Casimir bounds for spins 3/2 and 5/2 on a 9-site fragment of the honeycomb lattice

Sites 1, 2, 5, 7, 9 have spin s = 3/2; sites 3, 4, 6, 8 have spin s = 5/2. H = Σ J Sᵢ·Sⱼ over 9 bonds:
J = 4 on 2–3, 4–5, 5–8, 6–7, 6–9, 8–9
J = 2 on 3–6
J = 1 on 1–2, 2–5
Bound E₀, the lowest of its 1,327,104 energies, by splitting H into solvable pieces.

Bounds, including those in the coupled state's steps, are rounded outwards (lower ones down, upper ones up). Gaps, the slack and its shares come from the printed numbers.

If H is a sum of pieces, E₀ is at least the sum of their lowest eigenvalues. S(A) sums the spins on the sites A, so S(A)² = Σ s(s+1) + 2Σ Sᵢ·Sⱼ. Two such spins of sizes a and b, coupled to c (written a ⊗ b → c), have S(A)·S(B) = [c(c+1) − a(a+1) − b(b+1)]/2.

Minimizing each bond, E₀ ≥ −2×(3/2)×(3/2 + 1) − 6×4×(3/2)×(5/2 + 1) − 2×(5/2)×(5/2 + 1) = −151. That would need S₂·S(1,3,5) = −2×3.75 − 5.25 = −12.75, below its minimum −9.75.

A star is a site with some of its neighbours. A linear program shares the couplings among stars:
  S₂·S(1,3,5) ≥ −(3/2)×(11/2 + 1) = −9.75
  2 S₃·S(2,6) ≥ −2×(5/2)×(4 + 1) = −25
  4 S₅·S(4,8) ≥ −4×(3/2)×(5 + 1) = −36
  4 S₉·S(6,8) ≥ −4×(3/2)×(5 + 1) = −36
  S₂·S₃ ≥ −(3/2)×(5/2 + 1) = −5.25
  4 S₆·S₇ ≥ −4×(3/2)×(5/2 + 1) = −21
Pairs in several pieces get their full J: 2 + 2×1 = 4 on 2–3. So E₀ ≥ −9.75 − 25 − 36 − 36 − 5.25 − 21 = −133.

Any state's mean energy bounds E₀ from above. A collinear state with 2, 4, 6, 8 down satisfies every bond and gives −6×15 − 12.5 − 2×2.25 = −107. In a coupled state Sᵢ acts as gᵢS(A) (projection theorem), with g = 1 at first. Joining A to B adds the energy K times the product S(A)·S(B), where K = Σ J gᵢgⱼ over the bonds between them:
  Align S(1,3) to 4: g = 3/8 for s = 3/2 and 5/8 for s = 5/2.
  Align S(4,8) to 5: g = 1/2.
  Align S(7,9) to 3: g = 1/2.
  S(4,8) with S₅, 5 ⊗ 3/2 → 7/2: product (15.75 − 30 − 3.75)/2 = −9, K = 2×4×(1/2) = 4, energy −36; g scales by (30 − 9)/15.75 = 4/3 and −1/3.
  S(1,3) with S₂, 4 ⊗ 3/2 → 5/2: product (8.75 − 20 − 3.75)/2 = −7.5, K = 1×(3/8) + 4×(5/8) = 2.875, energy −21.5625; g scales by (20 − 7.5)/8.75 = 10/7 and −3/7.
  S(1,2,3) with S(7,9), 5/2 ⊗ 3 → 11/2: product (35.75 − 8.75 − 12)/2 = 7.5, K = 0, energy 0; g scales by (8.75 + 7.5)/35.75 = 5/11 and 6/11.
  S(1,2,3,7,9) with S₆, 11/2 ⊗ 5/2 → 3: product (12 − 35.75 − 8.75)/2 = −16.25, K = 2×(125/308) + 2×4×(3/11) = 461/154, energy < −48.644; g scales by (35.75 − 16.25)/12 = 13/8 and −5/8.
  S(1,2,3,6,7,9) with S(4,5,8), 3 ⊗ 7/2 → 1/2: product (0.75 − 12 − 15.75)/2 = −13.5, K = 1×(−1/3)×(−195/616) + 4×(39/88)×(2/3) = 793/616, energy < −17.379.
So E₀ ≤ −36 − 21.5625 − 48.644 − 17.379 < −123.58, with S = 1/2.

method | certified E₀ | relative gap to −126.69
9 bonds | ≥ −151.00 | 19%
+ 15 stars | ≥ −133.00 | 5.0%
+ mixtures of S(A)², S(B)², S(A)·S(B) (0.6 s) | ≥ −133.00 | 5.0%
SDP, ⟨O†O⟩ ≥ 0 for O linear in the spins (36 moments, <0.1 s) | ≥ −162.48 | 28%
SDP, O quadratic (702 moments, 0.3 s) | ≥ −126.98 | 0.23%
collinear | ≤ −107.00 | 16%
coupled | ≤ −123.58 | 2.5%
matrix-product state (80 multiplets kept, S = 1/2, 0.6 s) | ≤ −126.69 | 0

Uncertified ⟨Sᵢ·Sⱼ⟩ in the matrix-product state (coupled state in brackets): −2.32 (−2.81) on 1–2, −4.90 (−4.69) on 2–3, −1.83 (−1.42) on 2–5, −6.63 (−6.59) on 3–6, −4.56 (−4.50) on 4–5, −4.31 (−4.50) on 5–8, −4.83 (−4.43) on 6–7, −4.16 (−4.43) on 6–9, −4.55 (−3.99) on 8–9. The last split's slack, −126.69 + 133 = 6.31, divides among its pieces by how far their means in that state (from unrounded correlations) exceed their minima:
piece | mean | minimum | share
2 S₃·S(2,6) | −23.08 | −25 | 30%
4 S₆·S₇ | −19.33 | −21 | 26%
4 S₉·S(6,8) | −34.86 | −36 | 18%
S₂·S(1,3,5) | −9.05 | −9.75 | 11%
4 S₅·S(4,8) | −35.48 | −36 | 8%
S₂·S₃ | −4.90 | −5.25 | 6%
Rounding makes the shares total 99%.